Is there a bond in the 3dσg state of an electron and the charges 1.2 and 1.2?

An electron in ℝ³ has H = −½Δ − 1.2/r_A − 1.2/r_B in atomic units, with A and B fixed R apart. In ξ = (r_A+r_B)/R and η = (r_B−r_A)/R, the level that becomes 3d in the united atom, 3dσg, has axial angular momentum m = 0, no node in ξ and 2 nodes in η. With its energy E(R), does W = E + 1.44/R have a well, or dip under its limit at infinite R?

Bounds are rounded outwards (lower ones down, upper ones up), with the well's depth rounded down and distances after "good to" up. The percentage comes from the printed numbers.

At large R, 3dσg becomes the symmetric pair of n = 2 parabolic states with n₁ = 0, n₂ = 1, at −9/50. There W ≈ −9/50 + 6/(25R) − 3/R² − 5/R³ (uncertified), which repels at long range through the charges 1.2 and 0.2 of the fragments.

With E = −2p²/R², 2r_Ar_B(H−E) is the sum of X = −∂(ξ²−1)∂ + p²(ξ²−1) − 2.4Rξ on ξ > 1 and Y = −∂(1−η²)∂ + p²(1−η²) on |η| < 1. X's lowest eigenvalue α and Y's third β grow with p and cancel at the level, so 3dσg lies above a trial energy exactly when α + β > 0 there. On Laguerre and Legendre series, X and Y are diagonal plus a sum of squares. Dropping the squares beyond a cut gives exact floors under α and β, and zeroing the coefficients beyond it gives ceilings.
An uncertified scan of the curve suggests three distances, and their energies the trial value W = −0.217, where p² = 0.72R + 0.1085R²:
R = 6, p² ≈ 8.2260: α ≥ −10.4 and β ≥ 10.7, so α + β ≥ 0.3.
R = 8, p² ≈ 12.704: α ≤ −13.98 and β ≤ 13.85, so α + β ≤ −0.13.
R = 10, p² ≈ 18.050: α ≥ −17.55 and β ≥ 17.69, so α + β ≥ 0.14.
So W is under −0.217 at 8 but above it at 6 and 10, and has a minimum between. Shorter cuts at N Laguerre and L Legendre terms of the right parity show how many that takes:
N | L | W(6) ≥ | W(8) ≤ | W(10) ≥ | well? | time
2 | 3 | −0.2044 | −0.2203 | −0.2278 | undecided | 4 ms
2 | 4 | −0.2021 | −0.2207 | −0.2145 | yes | 4 ms
3 | 5 | −0.2018 | −0.2207 | −0.2141 | yes | 4 ms

Closer triples narrow it. W(8) is at least 0.00011 under W(7.8) and 0.00010 under W(8.2). W(8) is at least 9.3×10⁻⁷ under W(7.98) and 1.2×10⁻⁶ under W(8.02). W(7.998) is at least 1.7×10⁻⁸ under W(7.996) and 3.9×10⁻⁹ under W(8). So a minimum lies within 0.002 of 7.998, where W ≤ −0.2207.

Here are more enclosures along 3dσg. The kinetic energy T, and W's slope, which the virial theorem gives as −(W+T)/R from unrounded values, are uncertified.
R | E | W + 9/50 | T | slope
4.8 | [−0.4495, −0.4494] | [0.0305, 0.0306] | 0.475 | −0.068
6.4 | [−0.4350, −0.4349] | [−0.0300, −0.0299] | 0.317 | −0.017
8 | [−0.4008, −0.4007] | [−0.0408, −0.0407] | 0.221 | 7×10⁻⁶
10 | [−0.3581, −0.3580] | [−0.0341, −0.0340] | 0.162 | 0.0052
13 | [−0.3086, −0.3085] | [−0.0179, −0.0177] | 0.133 | 0.0050
20 | [−0.2504, −0.2503] | [0.0016, 0.0017] | 0.158 | 0.00099
29.9 | [−0.2239, −0.2238] | [0.0042, 0.0044] | 0.176 | 6×10⁻⁷

To cover the gaps between these points, note that the product RE falls as R grows, with slope −T. So a floor under E at R keeps W ≥ −0.25 inwards as far as (RE + 1.44)/(−0.25):
E(29.9) ≥ −0.224 gives RW ≥ −5.2576, good to 21.1.
E(21.1) ≥ −0.246 gives RW ≥ −3.7506, good to 15.1.
E(15.1) ≥ −0.285 gives RW ≥ −2.8635, good to 11.5.
E(11.5) ≥ −0.332 gives RW ≥ −2.378, good to 9.6.
E(9.6) ≥ −0.367 gives RW ≥ −2.0832, good to 8.4.
E(8.4) ≥ −0.392 gives RW ≥ −1.8528, good to 7.42.
E(7.42) ≥ −0.414 gives RW ≥ −1.63188, good to 6.53.
E(6.53) ≥ −0.433 gives RW ≥ −1.38749, good to 5.55.
E(5.55) ≥ −0.448 gives RW ≥ −1.0464, good to 4.2.
E(4.2) ≥ −0.442 gives RW ≥ −0.4164, good to 1.7.
E(1.7) ≥ −0.341 gives RW ≥ 0.8603, good to 0.
That is 11 steps. W ≥ −0.228 takes 22 steps (50 ms). W ≥ −0.2218 takes 56 steps (0.1 s).

So the least W for R ≤ 29.9 is in [−0.2218, −0.2207], a gap of 2.7% of the depth 0.0407 that comes next. 3dσg is bound by at least 0.0407 hartree (1.1 eV) against −9/50, behind a barrier that rises at least 0.0043 above that limit, as W(29.9) ≥ −0.1757. Multiplying both charges by t, at R/t, multiplies E by t² and the repulsion by t³, so it stays bound for t < 1 + 0.0407×7.998/1.44, which is at least 1.22.